Effective mass along ∇x from the ground state's density, in a centred rectangular lattice with plane group cm

In the infinite continuum, H = −∇² + (∇²√ρ)/√ρ has ground state √ρ, where

ρ = 1 − 0.7 C₁ + 0.15 C₂
C₁ = cos x sin y
C₂ = sin 2y

The coordinates are the phases of the reciprocal basis vectors, in which ∇² = ∂x² + 1.5∂y². For small k along ∇x the lowest band is φ|k|². Bound φ = m/m*, which is also a mean-field condensate's superfluid fraction at this density.

Bounds are rounded outwards (lower ones down, upper ones up). Percentages come from the printed numbers.

For periodic u, the state √ρ exp(iκ(x + u)) has energy κ²J, where J = ⟨ρ|∇(x + u)|²⟩ is a mean over the cell. The best u is exact to order κ², so φ = min J. Subdividing the cell proves 0.24 ≤ ρ ≤ 1.76, so φ ≥ 0.24. By Cauchy–Schwarz, any conserved current also gives a lower bound. A uniform one gives φ ≥ 1/⟨1/ρ⟩ ≥ 0.82, and straight streamlines (Leggett) the mean of each line's harmonic mean, φ ≥ 0.86. At fixed x, ρ averages to 1, so no u(x) improves on φ ≤ 1.

Any u has a residual r = ∇·ρ∇(x + u), and correcting it would lower J by exactly ⟨r (−∇·ρ∇)⁻¹ r⟩. Replacing ρ there by its extremes puts the minimum between J − R/0.24 and J − R/1.76, where R = ⟨r (−∇²)⁻¹ r⟩. These five waves are needed, with −∇²f = tf:

wave | t | mean square
f₁ = sin x sin y | 2.5 | 1/4
f₂ = sin x cos y | 2.5 | 1/4
f₃ = sin 2x | 4 | 1/2
f₄ = sin 2x cos 2y | 10 | 1/4
f₅ = sin x cos 3y | 14.5 | 1/4

∇x·∇C₁ = −f₁ and ∇x·∇C₂ = 0. So u = 0 has r = 0.7 f₁ and R = 0.7²×(1/4)/2.5 ≈ 0.04900, giving 0.795 ≤ φ ≤ 0.973, which gains nothing from below. Next vary u in f₁.

−∇·(C₁∇f₁) = (1/2) f₃ − (5/4) f₄
−∇·(C₂∇f₁) = −(1/4) f₂ − (11/4) f₅

With coefficient c₁, J = 1 − 0.35 c₁ + 0.625 c₁². Near its minimum, u = 0.28 f₁ has J ≈ 0.9510 and
r = 0.0105 f₂ + 0.098 f₃ − 0.245 f₄ + 0.1155 f₅.
Then R ≈ 0.00294 (51% from f₄, 41% from f₃, 7.8% from f₅ and the rest from f₂), so 0.938 ≤ φ ≤ 0.950. The best u has the symmetry of ∇x·∇ρ, and all such waves up to a cutoff give:

symmetrized waves in u | J ≤ | φ ≥ | φ ≤ | width/(1 − φ) | time
2 with t ≤ 2.5 | 0.951 | 0.938 | 0.950 | 23% | 1 ms
5 with t ≤ 10 | 0.9482 | 0.9456 | 0.9478 | 4.2% | 0.9 ms
12 with t ≤ 22 | 0.94753 | 0.94703 | 0.94746 | 0.82% | 0.8 ms
27 with t ≤ 42 | 0.947377 | 0.947348 | 0.947373 | 0.047% | 5 ms
60 with t ≤ 98.5 | 0.94736717 | 0.94736679 | 0.94736712 | 0.00063% | 1 ms

So 1.05555700 ≤ m*/m ≤ 1.05555738. Second order in ρ − 1 gives 1 − 0.04900, which is provably too high, by about 6.9% of 1 − φ. Along ∇y, φ lies in [0.9054, 0.9055], so that direction is heavier.

Changing the modulation gives:

ρ | second order | certified φ
1 − 0.35 C₁ + 0.075 C₂ | 0.9878 | [0.9875, 0.9876]
1 + 0.15 C₂ | 1 | 1
1 − 0.7 C₁ | 0.9510 | [0.9477, 0.9478]